Moment hierarchy for the transverse-field Ising antiferromagnet on a planar tiling (3.5²; 5⁴; 5⁶), J = (0.4, 1, 0.6), h = 0.8

Spins 1/2 with Pauli matrices X, Y, Z sit on an infinite planar tiling with the polygons (3.5²; 5⁴; 5⁶) around its vertices. Its 2D cell has ten sites (A, B1 to B3, C1 to C6), and B1(−1,1) is B1 shifted by (−1,1) cells. Each cell's 18 bonds form three symmetry classes:
class 1, J₁ = 0.4: A–B1, A–B1(−1,1), A–B2, A–B2(0,1), A–B3, A–B3(−1,0) (making a connected net)
class 2, J₂ = 1: B1–C1, B1–C6, B2–C3(−1,0), B2–C4, B3–C2, B3–C5(0,1) (making three-site paths)
class 3, J₃ = 0.6: C1–C2, C1–C3, C2–C3, C4–C5, C4–C6, C5–C6 (making triangles)
H = Σ J ZᵢZⱼ − h Σ Xᵢ counts each bond once, with h = 0.8. Bound the ground-state energy per site, e.

Bounds and proved ranges are rounded outwards (lower ends down, upper ends up), and a tiny safety margin can shift even round values. Gaps and percentages come from the printed numbers.

Let z₁, z₂, z₃ be the means of ⟨ZZ⟩ over each class and x(A), x(B), x(C) those of ⟨X⟩ over each letter's sites. Then e = 0.24 z₁ + 0.6 z₂ + 0.36 z₃ − 0.08 x(A) − 0.24 x(B) − 0.48 x(C). A site's X term anticommutes with its half of its bonds, of norm 1.2 at an A site, 1.4 at a B site and 1.1 at a C site. Their squares add, so e ≥ −(1/10)√(0.8² + 1.2²) − (3/10)√(0.8² + 1.4²) − (3/5)√(0.8² + 1.1²) ≥ −1.4441.

Any state bounds e from above. These repeat a unit along the given cell vectors, perhaps with commuting or disjoint gates on top, so that interval arithmetic can evaluate them on the infinite lattice.
optimized unit | repeated by | e ≤
ten unentangled spins | (1,0) (0,1) | −1.0235
ten spins with 18 commuting gates exp(−iθSᶻSᶻ), one a bond, in local axes | (1,0) (0,1) | −1.0395
one 10-site cluster | (1,0) (0,1) | −1.0406
two 10-site clusters joined by two 4-site and two 3-site gates | (1,0) (1,−2) | −1.0522

The matrix ⟨P†Q⟩ over any list of operators is positive semidefinite in every state. A ground state averaged over symmetries keeps its energy, so entries can be equated under translations and 12 point operations, and many vanish or coincide by spin symmetries and time reversal. Optimizing over the remaining entries, or moments, is a semidefinite program, whose dual certificate is verified in interval arithmetic. Lists are centred on A, B1 and C1, with 1 included, and reach is the sum of an operator's sites' distances from the centre, in bonds. For example, with A, B1, B2, B3 as sites 0 to 3, the matrix's real part includes
P \ Q | Z₀ | Z₁ | Z₂ | Z₃ | iY₀
Z₀ | 1 | z₁ | z₁ | z₁ | x(A)
Z₁ | z₁ | 1 | ⟨Z₁Z₂⟩ | ⟨Z₁Z₂⟩ | 0
Z₂ | z₁ | ⟨Z₁Z₂⟩ | 1 | ⟨Z₂Z₃⟩ | 0
Z₃ | z₁ | ⟨Z₁Z₂⟩ | ⟨Z₂Z₃⟩ | 1 | 0
iY₀ | x(A) | 0 | 0 | 0 | 1

rung | operators added (how many at each centre) | moments | e ≥ | relative gap to −1.0522 | seconds
1 | X, Y, Z to reach 1 (21+15+12); H's own bond strings to reach 1 (6+4+3) | 43 | −1.2329 | 17% | <0.1
2 | X, Y, Z to reach 3 (165+129+66); H's own bond strings to reach 6 (78+58+28) | 750 | −1.1258 | 7.0% | 0.8
3 | other Pauli strings on bonds to reach 2 (48+32+32) | 1346 | −1.1012 | 4.7% | 2
4 | X, Y, Z to reach 4 (327+243+147); H's own bond strings to reach 7 (138+112+58); other Pauli strings on bonds to reach 4 (240+192+88) | 4404 | −1.0968 | 4.2% | 32

Starting from rung 3's −1.1012, each group of operators is either dropped or extended by one shell, and the extensions' gains were used to choose rung 4:
operators | e ≥ if dropped | next reach (how many) | moments | e ≥ if extended
X, Y, Z | −1.1876 | 4 (327+243+147) | 2102 | −1.0997
H's own bond strings | −1.1076 | 7 (138+112+58) | 1780 | −1.1012
other Pauli strings on bonds | −1.1258 | 3 (192+144+72) | 2564 | −1.0977
Dropping X, Y, Z costs most, 0.0864 or 176% of that rung's gap. Of the extensions that were run, that of other Pauli strings on bonds gains most, 0.0035 or 7.1% of that rung's gap.

Rung 4 raises the −1.4441 found by hand to −1.0968, with a separate certificate that isn't printed. So −1.0968 ≤ e ≤ −1.0522, which is 0.0287 to 0.0733 below the unentangled state's −1.0235. Minimizing and maximizing a mean under rung 3 and e ≤ −1.0522 bounds it too.
symmetry-averaged mean | rung 4, uncertified | best trial state | proved range
z₁ | −0.397 | −0.151 | −0.780 to 0.014
z₂ | −0.716 | −0.611 | −0.912 to −0.386
z₃ | −0.288 | −0.229 | not run
x(A) | 0.622 | 0.882 | not run
x(B) | 0.501 | 0.632 | not run
x(C) | 0.621 | 0.718 | 0.324 to 0.877
ZZ on A–C1 (2 steps) | 0.296 | not run | −0.071 to 0.525
ZZ on A–A(1,0) (2 steps) | 0.052 | not run | ≥ −0.501
ZZ on A–C3 (3 steps) | −0.350 | not run | −0.844 to 0.405
ZZ on A–B1(−1,0) (3 steps) | 0.292 | not run | not run
ZZ on A–C1(0,1) (4 steps) | −0.335 | not run | not run

At other values of h, rung 3 and a state with commuting gates, its repeating unit and angles chosen afresh for each row, give these bounds, beside some of the rung's uncertified means:
h | e ≥ | e ≤ | relative gap | x(A) | x(B) | x(C) | ZZ on A–C1
0.2 | −0.8816 | −0.8153 | 8.1% | 0.13 | 0.09 | 0.15 | 0.55
0.4 | −0.9232 | −0.8607 | 7.3% | 0.27 | 0.21 | 0.33 | 0.50
0.6 | −0.9966 | −0.9352 | 6.6% | 0.44 | 0.36 | 0.49 | 0.41
1 | −1.2335 | −1.1816 | 4.4% | 0.79 | 0.66 | 0.75 | 0.18
1.2 | −1.3899 | −1.3589 | 2.3% | 0.88 | 0.78 | 0.84 | 0.11
1.6 | −1.7405 | −1.7264 | 0.82% | 0.94 | 0.88 | 0.92 | 0.05